Stark shift of 1,2-benzoquinone at 20 kV/cm

Treat 1,2-benzoquinone (SMILES O=C1C=CC=CC1=O) as a rigid rotor with principal axes a, b and c, ignoring nuclear spin. Its calculated dipole (B3LYP/def2-SVPD) is 5.8 D along the a axis. With no angular momentum about the field, a state is a function of the field's direction n = (x, y, z) in the frame (a, b, c). In GHz, with its rounded rotational constants, a coupling of 0.5034 per D·kV/cm and L = −i n×∇ on the unit sphere,

H = 3.24 L_x² + 2.43 L_y² + 1.39 L_z² − 58.4x.

Bound its lowest eigenvalue E, and how well 20 kV/cm orients the dipole. All claims are about this model, not about experiment.

Bounds, including derived ones and any figure marked "at least", are rounded outwards (lower ones down, upper ones up). Gaps and percentages come from the printed bounds.

The field term alone gives E ≥ −58.4. To use the kinetic energy, take Barta's bound E ≥ min Hψ/ψ with ψ = exp(k·n). The linear part of this local energy is (3.82k_x − 58.4)x, when k_y = k_z = 0, and the rest is −3.24(n×k)_x² − 2.43(n×k)_y² − 1.39(n×k)_z². Cancelling the linear part, with k ≈ (15.3, 0, 0), proves E ≥ −568, worse than before. The better choice k = (3.3, 0, 0) has

Hψ/ψ ≈ −45.794x − 15.137y² − 26.463z².

Add 26.47(x² + y² + z² − 1), which is zero, and complete the squares:

26.47(x − 0.865)² + 11.33y² + 0.0073z² − 46.276.

Done in exact fractions, this gives E ≥ −46.28.

From above, k = (4, 0, 0) has |⟨n⟩| = coth 2|k| − 1/(2|k|) = 0.8750002, with |k| = 4.000000, and energy (0.8750002/4.000000)(1.91·4² − 58.4·4). Hence E ≤ −44.415.

For a convergent ladder, keep the spherical harmonics up to J, and within the rest replace the field term by its minimum, −58.4. That lowers H and leaves only shell J + 1 coupled; higher shells lie above 1.39(J + 2)(J + 3) − 58.4. At J = 0 the coupled levels solve E = −58.4²/[3(−54.58 − E)], the rest of shell 1 lies at −53.77 and −52.73, and the bound is the least of all these.

J | lower | Ritz (upper) | gap/|E| | time
0 | −71 | 0 | 160% | 5 ms
1 | −65 | −31 | 76% | 6 ms
2 | −57 | −41 | 36% | 6 ms
3 | −47.5 | −43.8 | 8.3% | 7 ms
4 | −44.71 | −44.40 | 0.70% | 8 ms
5 | −44.518 | −44.498 | 0.045% | 10 ms
6 | −44.50790 | −44.50691 | 0.0022% | 10 ms
7 | −44.507486 | −44.507449 | 8.3×10⁻⁵% | 10 ms
8 | −44.507474 | −44.507472 | 4.5×10⁻⁶% | 20 ms

So the exponentials miss E by 4.0% from below and 0.21% from above, and the ladder passes them at J = 4 and J = 5. Second-order perturbation theory, −(58.4²/3.82)/3 = −298, is too low by at least 250. Harmonic libration about the field, with quanta 12.74 and 16.85, gives half their sum less 58.4, or −43.61, too high by at least 0.89.

E is concave in the field, and its slope against the relative field is −58.4⟨cos⟩, for the angle between dipole and field. At 19.8 and 20.2 kV/cm it is at least −43.99782 and −45.01751, against at most −44.50747 midway. So (−43.99782 + 44.50747)/0.01 ≤ 58.4⟨cos⟩ ≤ (−44.50747 + 45.01751)/0.01, and for 1,2-benzoquinone ⟨cos⟩ lies in [0.87268, 0.87336]. The next eigenvalue of this H, 3.82 above E without a field, lies in [−30.17538, −30.17535] by the last row's matrices, which is 14.3320 to 14.3322 above it.

Gaps and ratios use the printed bounds unless stated. Intermediate decimals and uncertified values are each rounded from full precision. The comparisons with E use the table's best bounds, which are tighter than the worked exponentials'.